A particle in a polyiamond of 41 triangles

·· ·· ·· ·· ·· ·· ▲A ·· ·· ·· ·· ·· ··
·· ▲B ▼C ▲D ▼E ▲F ▼G ▲H ▼I ·· ·· ·· ··
·· ▼J ▲K ▼L ▲M ▼N ▲O ▼P ▲Q ▼R ▲S ·· ··
▼T ▲U ▼V ▲W ▼X ▲Y ▼Z ▲a ▼b ▲c ▼d ▲e ▼f
·· ·· ▲g ▼h ▲i ▼j ▲k ▼l ▲m ▼n ·· ·· ··
·· ·· ·· ·· ▼o ·· ·· ·· ·· ·· ·· ·· ··

These equilateral triangles of side 1 are joined along their common edges. Bound the lowest eigenvalue λ₁ of the continuum −∇² with hard walls. Then enclose the next levels.

Bounds are rounded outwards (lower ones down, upper ones up), and the tabulated levels μ are rounded down. Gaps and ratios come from the printed bounds.

The area is 41√3/4, so Faber–Krahn gives λ₁ ≥ 1.023. Along the three lattice directions, chord lengths ℓ are at most (7, 5, 4) in W, X, Y and Z; (5, 5, 4) in M, N, O and P; (5, 4, 4) in F, G, H, h, i and j. Each chord costs at least π²/ℓ², |∇ψ|² is 2/3 of the three squared derivatives' sum, and no triangle, listed or not, has a smaller Σ1/ℓ² than the first, so λ₁ ≥ (2π²/3)(1/49 + 1/25 + 1/16) ≥ 0.8087.

Crouzeix–Raviart functions are linear on each triangle and match only at edge midpoints. Their lowest level μ obeys μu = 16u − 4s, where s sums u over the other edges of an edge's two triangles. By Collatz–Wielandt, the largest s/u for any positive u on the 50 inner edges bounds μ from below:

edge | u | s | s/u ≤
AG | 26 | 50 + 44 = 94 | 3.616
BC | 10 | 12 + 25 = 37 | 3.700
BJ | 12 | 10 + 32 = 42 | 3.500
CD | 25 | 10 + 32 + 51 = 93 | 3.720
DE | 32 | 25 + 51 + 42 = 118 | 3.688
DL | 51 | 25 + 32 + 56 + 77 = 190 | 3.726
EF | 42 | 32 + 50 + 73 = 155 | 3.691
FG | 50 | 26 + 42 + 73 + 44 = 185 | 3.700
FN | 73 | 42 + 50 + 89 + 91 = 272 | 3.727
GH | 44 | 26 + 50 + 28 + 59 = 163 | 3.705
HI | 28 | 44 + 59 = 103 | 3.679
HP | 59 | 44 + 28 + 83 + 64 = 219 | 3.712
JK | 32 | 12 + 56 + 48 = 116 | 3.625
KL | 56 | 51 + 32 + 48 + 77 = 208 | 3.715
KV | 48 | 32 + 56 + 31 + 58 = 177 | 3.688
LM | 77 | 51 + 56 + 89 + 90 = 286 | 3.715
MN | 89 | 73 + 77 + 90 + 91 = 331 | 3.720
MX | 90 | 77 + 89 + 79 + 90 = 335 | 3.723
NO | 91 | 73 + 89 + 83 + 94 = 339 | 3.726
OP | 83 | 59 + 91 + 94 + 64 = 308 | 3.711
OZ | 94 | 91 + 83 + 92 + 84 = 350 | 3.724
PQ | 64 | 59 + 83 + 37 + 58 = 237 | 3.704
QR | 37 | 64 + 58 + 14 = 136 | 3.676
Qb | 58 | 64 + 37 + 67 + 48 = 216 | 3.725
RS | 14 | 37 + 15 = 52 | 3.715
Sd | 15 | 14 + 28 + 13 = 55 | 3.667
TU | 9 | 31 | 3.445
UV | 31 | 48 + 9 + 58 = 115 | 3.710
VW | 58 | 48 + 31 + 79 + 56 = 214 | 3.690
WX | 79 | 90 + 58 + 56 + 90 = 294 | 3.722
Wh | 56 | 58 + 79 + 27 + 43 = 207 | 3.697
XY | 90 | 90 + 79 + 92 + 74 = 335 | 3.723
YZ | 92 | 94 + 90 + 74 + 84 = 342 | 3.718
Yj | 74 | 90 + 92 + 50 + 43 = 275 | 3.717
Za | 84 | 94 + 92 + 67 + 58 = 311 | 3.703
ab | 67 | 58 + 84 + 58 + 48 = 248 | 3.702
al | 58 | 84 + 67 + 35 + 29 = 215 | 3.707
bc | 48 | 58 + 67 + 28 + 25 = 178 | 3.709
cd | 28 | 15 + 48 + 25 + 13 = 101 | 3.608
cn | 25 | 48 + 28 + 15 = 91 | 3.640
de | 13 | 15 + 28 + 4 = 47 | 3.616
ef | 4 | 13 | 3.250
gh | 27 | 56 + 43 = 99 | 3.667
hi | 43 | 56 + 27 + 50 + 25 = 158 | 3.675
ij | 50 | 74 + 43 + 25 + 43 = 185 | 3.700
io | 25 | 43 + 50 = 93 | 3.720
jk | 43 | 74 + 50 + 35 = 159 | 3.698
kl | 35 | 58 + 43 + 29 = 130 | 3.715
lm | 29 | 58 + 35 + 15 = 108 | 3.725
mn | 15 | 25 + 29 = 54 | 3.600

So μ ≥ 16 − 4×272/73 = 80/73, from FN. Liu's bound 1/λ₁ ≤ 1/μ + (0.1893h)² allows for what such functions miss on triangles of side h. With h = 1 it gives λ₁ ≥ 1.054. From above, take a continuous piecewise linear ψ with these values on the lattice with h = 1/2, where dots lie on the wall:

                             ·
                           ·   ·
         ·   ·   ·   ·   ·   2   ·   ·   ·
       ·   2   4   6   7   7   6   2   ·
     ·   2   6   9  12  13  12   8   ·   ·   ·
       ·   4   9  14  16  16  14   9   5   2   ·
 ·   ·   ·   7  12  16  18  17  14  10   6   2   ·   ·   ·
   ·   0   3   8  13  16  17  15  12   8   4   1   0   ·
     ·   ·   ·   7  11  13  13  11   8   4   ·   ·   ·
           ·   2   5   7   7   7   5   3   ·
         ·   ·   ·   2   ·   ·   ·   ·   ·
                   ·   ·
                     ·

With Σψ² = 5509 and Σψψ′ = 15098 over neighbouring pairs, λ₁ ≤ 32(16527 − 15098)/(16527 + 15098) ≤ 1.446. On finer meshes, the same two methods give:

h | edges | μ | lower | upper | gap/upper | time
1/2 | 223 | 1.27239 | 1.258 | 1.434 | 12% | 20 ms
1/4 | 938 | 1.315 | 1.311 | 1.376 | 4.7% | 20 ms
1/8 | 3844 | 1.331 | 1.330 | 1.355 | 1.8% | 70 ms
1/16 | 15560 | 1.33817 | 1.3379 | 1.3476 | 0.72% | 1.7 s (also bounding λ₂ to λ₉)

The finest mesh also proves λ₂ ≥ ρ = 2.8. For a normalized trial state u of energy Λ < ρ and a field σ with div σ = −Λu, let η² = ∫|σ − ∇u|². Lehmann–Goerisch gives 1/λ₁ ≤ 1/Λ + ρη²/(Λ²(ρ − Λ)).

degree | triangles | η² | lower | upper Λ | gap/upper | time
2 | 164 | 0.018 | 1.321 | 1.356 | 2.6% | 20 ms
4 | 164 | 0.00447 | 1.3369 | 1.3455 | 0.64% | 40 ms
2 | 344, graded | 0.0024 | 1.3402 | 1.3449 | 0.35% | 40 ms
4 | 524, graded | 2.1×10⁻⁵ | 1.342681 | 1.342722 | 0.0031% | 0.1 s

With λ₆ ≥ 7.29 and five trial states of degree 4, the matrix form of the same bound gives:

level | Liu, h = 1/16 | lower | upper | upper over λ₁'s
2 | 2.807 | 2.81670 | 2.81684 | 2.10
3 | 3.797 | 3.81239 | 3.81261 | 2.84
4 | 4.597 | 4.60872 | 4.60890 | 3.43
5 | 6.109 | 6.1340 | 6.1352 | 4.57